Ground-state bootstrap of three planar rotors with gear-like coupling

The angles φⱼ have period 2π, and nⱼ = −i ∂/∂φⱼ has no cut-off. H = n₁² + n₂² + n₃² + V, with
  V = −3 cos(φ₁ + φ₂) − 3 cos(φ₁ + φ₃) − 6 cos 3φ₂ − 3 cos(2φ₂ + φ₃) − cos 3φ₃.
Bound the ground energy E₀ on both sides.

Bounds are rounded outwards (lower ones down, upper ones up). Gaps and growth factors come from the printed numbers.

The ground state is invariant under (φ₁, φ₂, φ₃) → (−φ₁, −φ₂, −φ₃). For an angle θ, write i[H, θ] = 2κm with [θ, m] = i, and V′ = i[m, V]. The stationarity of m sin tθ is the recursion 2κt⟨m cos tθ m⟩ = ⟨V′ sin tθ⟩ − ½κt³⟨cos tθ⟩. For instance, at t = 1:
  θ = φ₁ + φ₂: κ = 2, m = 0.5n₁ + 0.5n₂, V′ = 3 sin(φ₁ + φ₂) + 1.5 sin(φ₁ + φ₃) + 9 sin 3φ₂ + 3 sin(2φ₂ + φ₃)
    ⟨m cos θ m⟩ = (6 − 4⟨cos(φ₁ + φ₂)⟩ + 3⟨cos(φ₂ − φ₃)⟩ + 6⟨cos(φ₁ − φ₂ − φ₃)⟩ + 18⟨cos(φ₁ − 2φ₂)⟩ − 6⟨cos(2φ₁ + 2φ₂)⟩ − 3⟨cos(2φ₁ + φ₂ + φ₃)⟩ − 18⟨cos(φ₁ + 4φ₂)⟩ − 6⟨cos(φ₁ + 3φ₂ + φ₃)⟩)/16
  θ = φ₁ + φ₃: κ = 2, m = 0.5n₁ + 0.5n₃, V′ = 1.5 sin(φ₁ + φ₂) + 3 sin(φ₁ + φ₃) + 1.5 sin(2φ₂ + φ₃) + 1.5 sin 3φ₃
    ⟨m cos θ m⟩ = (6 − 4⟨cos(φ₁ + φ₃)⟩ + 3⟨cos(φ₂ − φ₃)⟩ + 3⟨cos(φ₁ − 2φ₃)⟩ + 3⟨cos(φ₁ − 2φ₂)⟩ − 3⟨cos(2φ₁ + φ₂ + φ₃)⟩ − 6⟨cos(2φ₁ + 2φ₃)⟩ − 3⟨cos(φ₁ + 2φ₂ + 2φ₃)⟩ − 3⟨cos(φ₁ + 4φ₃)⟩)/16

For a real periodic F, H is the local energy ε = (H exp F)/exp F plus a positive form in the operators ∂ⱼ − ∂ⱼF. Take
  F = 0.35 cos(φ₁ + φ₂) + 0.69 cos(φ₁ + φ₃) + 0.42 cos 3φ₂ + 0.14 cos(2φ₂ + φ₃) + 0.1 cos 3φ₃
  ∂₁F = −0.35 sin(φ₁ + φ₂) − 0.69 sin(φ₁ + φ₃)
  ∂₂F = −0.35 sin(φ₁ + φ₂) − 1.26 sin 3φ₂ − 0.28 sin(2φ₂ + φ₃)
  ∂₃F = −0.69 sin(φ₁ + φ₃) − 0.14 sin(2φ₂ + φ₃) − 0.3 sin 3φ₃
  ε = −1.4864 − 2.3 cos(φ₁ + φ₂) − 1.62 cos(φ₁ + φ₃) − 0.5943 cos(φ₂ − φ₃) − 0.207 cos(φ₁ − 2φ₃) − 0.098 cos(φ₁ − φ₂ − φ₃) − 0.5376 cos(φ₁ − 2φ₂) − 2.22 cos 3φ₂ − 2.3 cos(2φ₂ + φ₃) − 0.1 cos 3φ₃ + 0.1225 cos(2φ₁ + 2φ₂) + 0.2415 cos(2φ₁ + φ₂ + φ₃) + 0.4761 cos(2φ₁ + 2φ₃) − 0.042 cos(2φ₂ − 2φ₃) + 0.441 cos(φ₁ + 4φ₂) + 0.098 cos(φ₁ + 3φ₂ + φ₃) + 0.0966 cos(φ₁ + 2φ₂ + 2φ₃) + 0.207 cos(φ₁ + 4φ₃) + 0.7938 cos 6φ₂ + 0.3528 cos(5φ₂ + φ₃) + 0.049 cos(4φ₂ + 2φ₃) + 0.042 cos(2φ₂ + 4φ₃) + 0.045 cos 6φ₃
A sum of squares proves ε ≥ −9.1, so E₀ ≥ −9.1.

At level L, an operator O combines products of up to L of V's exponentials, and of up to L − 1 with one nⱼ. Every state has ⟨O†O⟩ ≥ 0, and the ground state is stationary and has ⟨O†[H, O]⟩ ≥ 0 too. The least and greatest ⟨H⟩ that they allow bound E₀, by exactly checked semidefinite duals. The gap is from the lower bound to the best trial energy, relative to the energy gained from V, −E₀ ≈ 6.91.

L | operators | lower, from ⟨O†O⟩ alone | lower | upper | gap | seconds
1 | 14 | −8.19 | −7.81 | none | 0.13 | 0.07
2 | 88 | −6.983 | −6.941 | −0.84 | 0.0041 | 32

Trial states give E₀ ≤ −6.77 (a product state) and E₀ ≤ −6.913 (all |nⱼ| ≤ 13). With constraints left out at level 2:

restriction | lower | distance from the best trial energy grows by
only multiples of one term's angle | −6.986 | ×2.6
no product of two exponentials | −7.06 | ×5.3
no new operator uses 2φ₂ + φ₃ | −6.992 | ×2.8

The constraints bound other means too. The last two columns are uncertified.

mean of | certified at level 2, with ⟨H⟩ ≤ the trial energy | an optimum of ⟨O†O⟩ ≥ 0 at level 1 | product state
cos(φ₁ + φ₂) | [0.785, 0.803] | 0.78 | 0.80
cos(φ₁ + φ₃) | [0.756, 0.773] | 0.76 | 0.74
cos(2φ₂ + φ₃) | [0.690, 0.721] | 0.70 | 0.70
cos 3φ₂ | [0.600, 0.619] | 0.65 | 0.62

Second-order perturbation theory gives −7.456, which is provably too low. The harmonic approximation min V + ½Σω, with min V ≈ −16 and ω ≈ 3.18, 5.50, 11.82, gives −5.75, which is provably too high.